Josephson array at offset charge 1/2 on the four-dimensional hypercubic lattice: moment bootstrap

On the infinite four-dimensional hypercubic lattice, each site has a phase θ and an integer charge n = −i∂/∂θ. A site has 8 neighbours. With ν = n − 1/2 and θ_ij = θ_i − θ_j,
H = ½ Σ ν_i² + (1/16) Σ_⟨ij⟩ ν_i ν_j − ¼ Σ_⟨ij⟩ cos θ_ij.
Bound the ground-state energy per site, e.

Bounds and proved ranges are rounded outwards (lower ends down, upper ends up). Gaps come from the rounded bounds.

A first lower bound is an uncertainty relation. Let C + iS = ¼ Σ_j exp i(θ − θ_j) around a site, so that C² + S² ≤ 4. For A = ν − i(2/3)S, A†A ≥ 0 reads ν² ≥ (2/3)C − (4/9)S². Using 2ν_i ν_j ≥ −ν_i² − ν_j², a site's energy is at least ¼ν² − ½C ≥ (1/9)C² − (1/3)C − 4/9, so e ≥ −25/36. Using instead ν² ≥ 1/4 and C ≤ 2 gives −15/16.

Trial states give the upper bounds −0.3599 from a mean-field product with ⟨n⟩ = 0.50 and |⟨exp iθ⟩| = 0.80; −0.3651 from a product of clusters of 4 sites.

The bootstrap works with the moments of a large periodic lattice's ground state, which stays a ground state when averaged over the space group, complex conjugation, the global phase and (θ, ν) → (−θ, −ν). Let 1 be a neighbour of site 0, and average over the choices. Products are Weyl-ordered. Then
e = ½⟨ν²⟩ + ¼⟨ν₀ν₁⟩ − ⟨cos(θ₀ − θ₁)⟩.
Minimizing this under constraints that the ground state obeys gives a lower bound. For any operators O, the matrix ⟨O†O′⟩ is positive (positivity), and ⟨[H, O]⟩ = 0 (stationarity). As no O can lower the energy, the matrix G(O, O′) = ½⟨O†[H, O′] + O′†[H, O]⟩ is positive too (stability). For example,
G(ν, ν) = ⟨cos(θ₀ − θ₁)⟩
G(exp(iθ), exp(iθ)) = 1/2

The first rung is positivity for the operators 1, ν₀, and ν_j and exp ±iθ_0j for the 8 neighbours j of site 0. Later rungs add stationarity and stability, which grow with the moments in use, and these groups of operators (not counting any that the first rung has):
phases (9 operators): exp iθ within one step
far (144 operators): ν and exp iθ_ij on bonds with an end within one step
two-step (120 operators): exp iθ_ik for two-step paths ijk that contain site 0
doubles (184 operators): exp 2iθ_ij on bonds at site 0, and exp ±i(θ_ji + θ_jk) for paths ijk that contain site 0
kicks (50 operators): exp iθ_i times 1, ν_i, ν_j or exp iθ_ij on the same bonds
currents (32 operators): ν_i exp ±iθ_ij there
integers: ⟨O†N(N − 1)O′⟩ is positive for phase factors O, as N = n₀ or n₀ + n_j is a whole number
Each dual certificate is checked in interval arithmetic. Its residual is controlled by a priori bounds from ⟨ν²⟩ ≤ 4.8, which holds because e is at most the energy of n = 0.

Each row keeps the earlier constraints. Where there was a choice, the first column shows the gap that each candidate would leave, and the best was taken. Gaps to −0.3651 are relative to the best trial state's gain over the state n = 0, which is 3/16 + 0.3651 = 0.5526.
gap if added | added | moments | largest matrix | e ≥ | gap | seconds (other candidates excluded)
– | first rung | 10 | 26 | −0.5009 | 25% | 0.02
phases 25%, far 22%, two-step 17%, doubles 14%, kicks 12%, currents 12%, integers 25%, stationarity 25%, stability 25% | kicks | 29 | 50 | −0.4311 | 12% | 0.06
phases 12%, far 11%, two-step 11%, doubles 12%, currents 12%, integers 12%, stationarity 12%, stability 11% | stability | 188 | 50 | −0.4253 | 11% | 0.4
phases 11%, far 10%, two-step 10%, doubles 11%, currents 10%, integers 11%, stationarity 11% | far | 254 | 170 | −0.4201 | 10% | 2
phases 10%, two-step 9.6%, doubles 9.8%, currents 8.2%, integers 10%, stationarity 9.7% | currents | 261 | 202 | −0.4106 | 8.2% | 4
phases 8.2%, two-step 7.5%, doubles 7.1%, integers 8.2%, stationarity 7.6% | doubles | 876 | 386 | −0.4041 | 7.1% | 39
phases 7.1%, two-step 6.3%, integers 7.1%, stationarity 6.2% | stationarity | 876 | 386 | −0.3994 | 6.2% | 45
phases 6.2%, two-step 5.9%, integers 6.2% | two-step | 1113 | 506 | −0.3977 | 5.9% | 120
phases 5.9%, integers 5.9% | phases | 1113 | 506 | −0.3977 | 5.9% | 57
– | integers | 1203 | 506 | −0.3977 | 5.9% | 110
The last rung has 36 stationarity equations. Its gap is 7.4% without far, 7.2% without currents, 7.0% without doubles, 6.3% without stationarity, 6.2% without two-step, 6.2% without stability and still 5.9% without any one of phases, integers or kicks.

Some optimal moments of the first and last rungs follow. They are uncertified, and quantities at an optimum use their unrounded values. Extremizing a moment on the last rung, with the energy held below the best trial state's, proves a range for it. A dash marks a first-rung moment that isn't in e, or a range that wasn't calculated.
moment | first rung | last rung | proved range
⟨ν²⟩ | 0.39 | 0.57 | 0.50 to 0.72
⟨cos(θ₀ − θ₁)⟩ | 0.683 | 0.669 | 0.599 to 0.696
⟨ν₀ν₁⟩ | −0.05 | −0.06 | −0.18 to −0.01
⟨cos(2θ₀ − 2θ₁)⟩ | – | 0.194 | –
In all, −0.3977 ≤ e ≤ −0.3651. Fitted to the last rung's moments, the operator A ≈ ν₀ − 0.25i Σ_j sin θ_0j + 0.063i Σ_j sin 2θ_0j has ⟨A†A⟩ = 0.0036 before rounding, against 0.57 for its first term alone, so its square is a nearly tight constraint.

With kicks, stability, far, currents and doubles added, at other Josephson couplings:
factor | e ≥ | trial state's e | ⟨ν²⟩
1/4 | −0.020 | 0.044 | 0.005 to 0.44
1/2 | −0.113 | −0.070 | 0.10 to 0.56
2 | −1.117 | −1.065 | 0.69 to 1.06
4 | −2.717 | −2.657 | 1.12 to 1.45